Rydberg blockade on a 9-site patch of the kagome lattice, at detuning Δ = 2

9 atoms sit on a triangular grid of spacing 1 (dots are empty):
 .   .   1
   2   3   4
 .   5   .
   6   7   .
 8   .   9
A radius of 1.3 blockades 11 pairs: 1–3, 1–4, 2–3, 2–5, 3–4, 3–5, 5–6, 5–7, 6–7, 6–8, 7–9. No such pair may be doubly excited. In units of half the Rabi frequency, H = −Σ σˣᵢ − Δk on the allowed configurations, where k counts excited atoms and Δ = 2. Bound the lowest energy E₀.

Bounds, including those on Hψ/ψ, ⟨k⟩ and the cliques' levels, are rounded outwards (lower ones down, upper ones up). Widths come from the printed bounds.

Keeping the blockade only inside the cliques {1,4}, {2,3,5}, {6,8}, {7,9} enlarges the space, which can only lower the energy. Each clique is then a superatom whose drive grows as √size, with lowest level −(2 + √(4 + 4×3))/2 = −3 and −(2 + √(4 + 4×2))/2 > −2.733, so E₀ ≥ −3 − 3×2.733 = −11.199.

Off-diagonal elements are ≤ 0, so E₀ ≥ min Hψ/ψ for any ψ > 0 (Barta). The N(k) configurations with k excitations leave at most F(k) atoms free to be excited. Take ψ = 1.15ᵏ. Then Hψ/ψ (last column) is lowest for an excited set that leaves the most free:
k | N | such a set | its free atoms | F | −k/1.15 − 2k − 1.15F ≥
0 | 1 | {} | {1…9} | 9 | −10.35
1 | 9 | {8} | {1…5,7,9} | 7 | −10.92
2 | 25 | {8,9} | {1…5} | 5 | −11.49
3 | 25 | {1,2,8} | {7,9} | 2 | −10.91
4 | 8 | {1,2,6,9} | {} | 0 | −11.48
So this ψ gives E₀ ≥ −11.49. From above, ψ = 1.7ᵏ weights the rows by N×2.89ᵏ ≈ 1, 26.0, 209, 603, 558. The unrounded weights give ⟨k⟩ ≥ 3.210, so E₀ ≤ −(2 + 2/1.7)⟨k⟩ ≤ −10.19.

Now let ψ be any function of k. Barta gives E₀ ≥ −11.21 if every ratio r(k) = ψ(k+1)/ψ(k) has F(k)r(k) ≤ 11.21 − 2k − k/r(k−1). Rounding each down:
  r(0) = 11.21/9 → 1.245
  r(1) = (11.21 − 2 − 1/1.245)/7 → 1.2
  r(2) = (11.21 − 4 − 2/1.2)/5 → 1.108
  r(3) = (11.21 − 6 − 3/1.108)/2 → 1.251
and finally 11.21 − 8 − 4/1.251 ≈ 0.013 ≥ 0. This is a tridiagonal eigenproblem with squared off-diagonals (k+1)F(k) = 9, 14, 15, 8. Rayleigh's upper bound replaces F(k) by its mean (k+1)N(k+1)/N(k), giving 9, 2²×25/9 ≈ 11.1, 3²×25/25 ≈ 9.00, 4²×8/25 ≈ 5.12.

Or each excited atom brings its own factor:
atoms | neighbours | factor | true occupation ≈
8, 9 | 8: {6} | 1.56 | 0.66
1, 4 | 1: {3,4} | 1.34 | 0.39
2 | 2: {3,5} | 1.54 | 0.65
6, 7 | 6: {5,7,8} | 1.11 | 0.14
3 | 3: {1,2,4,5} | 0.29 | 0.004
5 | 5: {2,3,6,7} | 1.1 | 0.14
Of the 68 configurations, none is worse than the first of these three:
  {3,7,8} excited, none free: −6 − 1/0.29 − 1/1.11 − 1/1.56 ≥ −10.991
  none excited, all free: −2×1.34 − 1.54 − 0.29 − 1.1 − 2×1.11 − 2×1.56 ≥ −10.950
  {1,2,7,8} excited, none free: −8 − 1/1.34 − 1/1.54 − 1/1.11 − 1/1.56 ≥ −10.938
So E₀ ≥ −10.991, against −11.49 with one factor.

Barta's and Rayleigh's bounds, each optimized separately, with parameters counted after symmetry and widths relative to the 2.5763 that driving provably gains below −8:
  ψ(k), from the two tridiagonal eigenvalues (4 parameters): [−11.2048, −10.2194], 38%
  a factor per excited atom (6 parameters): [−10.9412, −10.5518], 15%
  × a function of k (9 parameters): [−10.8175, −10.5526], 10%
  × a factor per free atom (12 parameters): [−10.6424, −10.5750], 2.6%
  × pair factors at distance 2 in the blockade graph (15 parameters): [−10.6396, −10.5751], 2.5%
  eigenvector (all 68 configurations): [−10.5764, −10.5763]

Eigenvectors also give E₀ ≥ −9.7927 at Δ = 1.75 and −11.3864 at 2.25. By concavity in Δ, the ground state's ⟨k⟩ lies between 4(10.5763 − 9.7927) = 3.1344 and 4(11.3864 − 10.5763) = 3.2404. So a measurement finds one of the 8 maximum independent sets with probability ≥ ⟨k⟩ − 3 ≥ 0.1344 (numerically 0.41).